Model of an ion on sidebands of two modes: second level of a sector

A doublet (σz = ±1, σ₊ = σ₋† = |↑⟩⟨↓|) couples to untruncated oscillators a and b. In units of a's quantum,
H = a†a + 2b†b + σz + 0.4(a²σ₊ + a†²σ₋) + 0.8(b†σ₊ + bσ₋).
Enclose the second-lowest eigenvalue E among the states that H connects to |0,0,↓⟩ (no quanta in a, none in b).

Bounds are rounded outwards (lower ones down, upper ones up). Gaps come from the printed numbers.

a²σ₊ annihilates |0,0,↓⟩, and b†σ₊ and a†²σ₋ alternately generate |0,0,↓⟩, |0,1,↑⟩, |2,1,↓⟩, |2,2,↑⟩, |4,2,↓⟩, …. In this chain d(n) = ⟨n|H|n⟩ and β(n) = ⟨n−1|H|n⟩², counting sites from 0.
|2j,j,↓⟩: d(2j) = 2j + 2j − 1 = 4j − 1, β(2j) = 0.16(2j)(2j−1).
|2j,j+1,↑⟩: d(2j+1) = 2j + 2(j+1) + 1 = 4j + 3, β(2j+1) = 0.64(j+1).
Thus d = −1, 3, 3, 7, 7, 11, 11, 15, … and β = 0, 0.64, 0.32, 1.28, 1.92, 1.92, 4.8, 2.56, ….

For any weight q > 0, a link can lower the energy by at most qψ(n)² + (β/q)ψ(n−1)², by a completed square. So H ≥ diag R, with R(n) = d(n) − q(n) − β(n+1)/q(n+1) and q(0) = 0. For the tail, q(2j) = 2j and q(2j+1) = j+1 give
R(2j) = 4j − 1 − 2j − 0.64 = 2j − 1.64,
R(2j+1) = 4j + 3 − (j+1) − 0.16(2j+1) = 2.68j + 1.84.
Beyond site 5, R(n) ≥ R(6) = 4.36 ≥ x = 2.327, so there the pivots of H − x, eliminated inwards by p(n) = d(n) − x − β(n+1)/p(n+1), are at least q(n). From q(6) = 6, rounding down:
p(5): 8.673 − 4.8/6 → 7.873
p(4): 4.673 − 1.92/7.873 → 4.429
p(3): 4.673 − 1.92/4.429 → 4.239
p(2): 0.673 − 1.28/4.239 → 0.371
p(1): 0.673 − 0.32/0.371 → −0.19
p(0): −3.327 + 0.64/0.19 → 0.041
With one negative pivot, Sylvester's law of inertia allows at most one level below x, so E ≥ 2.327.

Cutting the chain after site 5 can only raise each level (Ritz). At x = 2.329, rounding up:
p(5): 8.671 → 8.671
p(4): 4.671 − 1.92/8.671 → 4.45
p(3): 4.671 − 1.92/4.45 → 4.24
p(2): 0.671 − 1.28/4.24 → 0.37
p(1): 0.671 − 0.32/0.37 → −0.193
p(0): −3.329 + 0.64/0.193 → −0.012
Two are negative, so E < 2.329.

Likewise, with more digits and enough sites to converge, for levels 1 to 3:
level | uncoupled | lower | upper
1 | −1 | −1.1570 | −1.1569
2 | 3 | 2.3278 | 2.3279
3 | 3 | 3.4879 | 3.4880
Levels 2 and 3 stay at least 1.16 apart.

Levels 1 to 3 have the mean spacing D ≈ 2.32. Each row is a separate certificate, whose pivots keep more digits than the worked ones.
last site kept | lower (pivots) | upper (chain cut there) | gap/D | time
1 | 0.36 (tail) | 3.16 | 1.2 | 3 ms
2 | 2.07 | 2.52 | 0.19 | 4 ms
3 | 2.325 | 2.347 | 0.0095 | 3 ms
5 | 2.32784 | 2.32795 | 4.7e-5 | 3 ms
6 | 2.3278718 | 2.3278777 | 2.5e-6 | 3 ms
8 | 2.3278758172 | 2.3278758233 | 2.6e-9 | 4 ms
(tail): set by the least R further out.

The uncertified eigenvector's largest weights are 65.3% on |2,1,↓⟩, 28.0% on |0,1,↑⟩ and 4.7% on |2,2,↑⟩, with ⟨a†a⟩ ≈ 1.42, ⟨b†b⟩ ≈ 1.04 and ⟨σz⟩ ≈ −0.347.